One hole at infinite repulsion on a triangle with three tails

Five electrons, at most one to a site, move with the hopping T for each spin, whose one-particle matrix is also called T. For this Hamiltonian H, enclose the lowest eigenvalue E₀, and compare it with the fully polarized states, for
  (a) T = (c₁†c₂ + c₁†c₃ + 2c₁†c₄ + c₂†c₃ + 2c₂†c₅ + 2c₃†c₆ + h.c.)
  (b) T = (c₁†c₂ + c₁†c₃ + c₁†c₄ + c₂†c₃ + c₂†c₅ + c₃†c₆ + h.c.)
  (c) T = (3c₁†c₂ + 3c₁†c₃ + c₁†c₄ + c₂†c₃ + c₂†c₅ + c₃†c₆ + h.c.)

Bounds are rounded outwards (lower ones down, upper ones up). Percentages come from the rounded numbers as printed.

(a) Split a state by the hole's site. Each hop maps one part unitarily onto another, so by Cauchy–Schwarz the energy is at least that of one particle whose amplitudes are the parts' norms, with every hopping negative (Nagaoka). For a positive vector, the least ratio of image to vector bounds that matrix from below. The negative hoppings map (21, 21, 21, 13, 13, 13) to (−68, −68, −68, −42, −42, −42), so E₀ ≥ −68/21 ≥ −3.2381.

Among polarized electrons the hole moves with −T. Here −T already has only negative hoppings, so a polarized state is a ground state. The amplitudes (5, 5, 5, 3, 3, 3) go to (−16, −16, −16, −10, −10, −10), and ⟨H⟩ = −330/102 = −55/17 ≤ −3.2352.

Hence −3.2381 ≤ E₀ ≤ −3.2352, a gap of 0.090% of the trial energy's depth below the spectrum's mean (at 0). Numerically (uncertified) E₀ ≈ −3.23607, so the lower bound has 70% of the slack.

(b) The negative hoppings map (12, 12, 12, 5, 5, 5) to (−29, −29, −29, −12, −12, −12), so E₀ ≥ −29/12 ≥ −2.4167.

Here −T already has only negative hoppings, so a polarized state is a ground state. The amplitudes (5, 5, 5, 2, 2, 2) go to (−12, −12, −12, −5, −5, −5), and ⟨H⟩ = −210/87 = −70/29 ≤ −2.4137.

Hence −2.4167 ≤ E₀ ≤ −2.4137, a gap of 0.12% of the trial energy's depth below the spectrum's mean (at 0). Numerically E₀ ≈ −2.41421, so the lower bound has 83% of the slack.

(c) The negative hoppings map (5, 4, 4, 1, 1, 1) to (−25, −20, −20, −5, −4, −4), so E₀ ≥ −5.

Here −T already has only negative hoppings, so a polarized state is a ground state. The amplitudes (5, 4, 4, 1, 1, 1) go to (−25, −20, −20, −5, −4, −4), and ⟨H⟩ = −298/60 = −149/30 ≤ −4.9666.

Hence −5 ≤ E₀ ≤ −4.9666, a gap of 0.67% of the trial energy's depth below the spectrum's mean (at 0). Numerically E₀ ≈ −4.9731, so the lower bound has 81% of the slack.